Ground state of 23 particles with the inverse-cube repulsion 1/r³ on a ring torus

23 identical classical particles lie on the torus (ρ − 1.25)² + z² = 1 (ρ is the distance from the z axis). Each of the 253 pairs adds v = 1/r³, with r the straight-line distance. Enclose the lowest energy E₀ over all configurations.

Bounds are rounded outwards (lower ones down, upper ones up). Gaps come from the printed bounds.

The tangent in r² at r = 3.25 gives v ≥ 0.072826 − 0.0041369r² (rounded outwards). All points lie in a ball of squared radius 5.0625, so Σ_pairs r² ≤ 2678.0625, and E₀ ≥ 7.3. A regular 23-gon at ρ = 2.25 has the distances 0.613, 1.214, 1.793, 2.338, 2.84, 3.289, 3.676, 3.995, 4.24, 4.406, 4.49. Unrounded, they give v = 4.347, 0.5588, 0.1735, 0.07823, 0.04366, 0.02811, 0.02013, 0.01568, 0.01312, 0.01169, 0.01105, so E₀ ≤ 122.0.

The best of 600 numerical descents (point group C2v), with its particles grouped by place on the meridian, and with distances and energies from the unrounded positions:
particles | ρ | z | azimuths φ (°) | nearest r | Σv within
4 | 0.95 to 1.36 | 0.95 to 1 | 18 102 186 282 | 1.35 to 1.43 | 0.942
4 | 1.92 to 1.99 | 0.67 to 0.74 | 68 136 235 329 | 1.34 to 1.36 | 0.245
7 | 2.25 | 0 | 0 35 102 169 204 265 299 | 1.3 to 1.44 | 1.803
4 | 1.92 to 1.99 | −0.74 to −0.67 | 68 136 235 329 | 1.34 to 1.36 | 0.245
4 | 0.95 to 1.36 | −1 to −0.95 | 18 102 186 282 | 1.35 to 1.43 | 0.942
Pairs between rows add 2.984 (1 with 2), 3.041 (1 with 3), 0.951 (1 with 4), 1.100 (1 with 5), 3.661 (2 with 3), 1.774 (2 with 4), 0.951 (2 with 5), 3.661 (3 with 4), 3.041 (3 with 5), 2.984 (4 with 5). The total, verified and rounded up, gives E₀ ≤ 28.33.

Let K(x, x′) = Σ_m K_m(s, s′) cos m(φ − φ′), s being the place on the meridian. If each K_m is a positive semidefinite form in a few functions of s, then Σ_ij K, with i = j included, is a sum of squares. Subtracting it and sharing the one-body terms among the pairs gives E₀ ≥ 253 min [v − 2K(x, x′) + W(x) + W(x′)] with W = −K(x, x)/22. With functions adapted to the trial configuration above, a semidefinite program picks K at sampled positions, and the minimum is then bounded rigorously on small cells that cover all positions. Its dual, the relaxed optimum, is a pair distribution that no configuration need have. The table gives its (uncertified) particle count and mean z in zones cut midway between the rows above. Gaps are relative to 23a|v′(a)| = 27.4, with a = 1.36 the median nearest distance.
functions for m = 0, 1, … | relaxed optimum | lower bound | gap | seconds
4 2 2 1 | 4.03 at 0.98, 0.63 at 0.48, 12.86 at 0.05, 1.52 at −0.84, 3.96 at −0.97 | 18.2 | 37% | 6.2
6 4 3 2 1 | 3.15 at 0.97, 3.7 at 0.78, 10.29 at −0.07, 3.01 at −0.84, 2.85 at −0.97 | 23.39 | 18% | 6.7
8 7 5 4 3 2 1 1 | 3.07 at 0.94, 6.92 at 0.64, 3.19 at −0.02, 6.53 at −0.63, 3.29 at −0.95 | 27.43 | 3.3% | 7.8
12 9 8 7 6 5 4 3 2 2 1 | 3.87 at 0.96, 5.14 at 0.64, 5.31 at −0.02, 4.87 at −0.66, 3.81 at −0.96 | 28.01 | 1.2% | 11
13 12 11 10 9 7 7 6 5 4 3 3 2 1 1 | 3.96 at 0.97, 4.6 at 0.66, 5.81 at 0.01, 4.67 at −0.66, 3.96 at −0.96 | 28.07 | 0.95% | 21

A harmonic costs nothing on a thin ring where its own sum vanishes. On the trial's largest row, the unrounded angles give Σ_ij cos m(φ − φ′) = 0.3, 0.3, 0.91, 9.14, 0.75, 2.29, 10.76, 6.96, 0.003, 1.83, 40.53, 5.19, 0.002, 0.06 for m = 1 to 14. Of the best kernel's gap of 0.26 (with shares from unrounded values), 27% is the trial's Σ_ij K, led by m = 1 (6%), m = 0 (5%), m = 6 (5%) and m = 3 (4%). Passing from sampled positions to whole cells loses 20%, and the rest is pairs above the minimum.

In all, 28.07 ≤ E₀ ≤ 28.33, a gap of 0.95% against the tangent's 77%.